A Delsarte–Yudin test of the axes through an extended cyclic code of length 27 and dimension 5 over GF(3) as a ground state of 1/r² on ℝP⁵³

N = 243 undirected axes in ℝ⁵⁴ act as classical particles. Two at an angle θ have the distance r = sin θ. The energy E sums 1/r² over all 29403 pairs, and E₀ is its minimum. The candidate is the axes through the sequences of length 26 over GF(3) that obey the linear recurrence with characteristic polynomial z⁵ + z⁴ + 2z³ + z² + 1, each followed by its sum, with each symbol replaced by a vertex of an equilateral triangle centred at 0 and the whole vector normalized.

Bounds are rounded outwards (lower ones down, upper ones up). Unlike other decimals, differences from a bound (also as percentages) use its printed value.

Words that differ in w places have the inner product 1 − (1/18)w. The code is linear, and listing it gives each word's partners as 4 at w = 14, 26 at w = 15, 104 at w = 17, 26 at w = 18, 52 at w = 20, 26 at w = 21, 2 at w = 26, 2 at w = 27. For axes these inner products are squared.

With t = cos²θ, a pair has f(t) = 1/(1 − t). The zonal polynomials of ℝP⁵³ are P₁ = (54t − 1)/53, P₂ = (3248t² − 336t + 3)/2915, P₃ = (14384t³ − 3480t² + 174t − 1)/11077, … Decimals are calculated from unrounded values, and then rounded.
t | partners n | f | P₁ | P₂ | P₃
0 | 26 | 1 | −1/53 | 3/2915 | −1/11077
1/324 | 104 | 324/323 | −5/318 | 0.00068401 | −4.4750×10⁻⁵
1/81 | 52 | 81/80 | −1/159 | −857/3825063 | 5.8211×10⁻⁵
1/36 | 52 | 36/35 | 1/106 | −62/47223 | 4247/32300532
4/81 | 4 | 81/77 | 5/159 | −3383/1738665 | 7.5680×10⁻⁵
16/81 | 2 | 81/65 | 29/159 | 83143/3825063 | 0.00076272
1/4 | 2 | 4/3 | 25/106 | 122/2915 | 199/44308
So E/N = ½ Σ n f = 122.9122. The candidate's structure factors S_k = 1 + Σ n P_k are S₁ = 0, S₂ = 805649/708345, S₃ = 1.0137, so it's a 1-design. Any configuration's S_k are sums of squares, and for h = Σ c_k P_k,
2E/N = 243c₀ − h(1) + Σ n (f − h) + Σ_(k≥1) c_k S_k.
A bound needs h ≤ f and c₁, c₂, … ≥ 0.

With S₁ = 0 the 242 partners have the mean t = 7/484, so Jensen's inequality suggests a tangent nearby. At t = 1/50, f = 50/49 and f′ = 2500/2401, so the tangent is h = 66050/64827 + (66250/64827) P₁. The slack f − h = (2500/2401)(t − 1/50)²/(1 − t) is nonnegative on [0, 1). Hence E₀/N ≥ (243c₀ − h(1))/2 = (243 × 66050/64827 − 100/49)/2, and
122.771 ≤ E₀/N ≤ 122.913.

These bounds differ by 0.142, which is 31% of the 0.460 saved over random positions. Of the slack, 3.9% comes from t = 0, 11.1% from t = 1/324, 1.1% from t = 1/81, 1.2% from t = 1/36, 1.3% from t = 4/81, 29.1% from t = 16/81 and 52.3% from t = 1/4.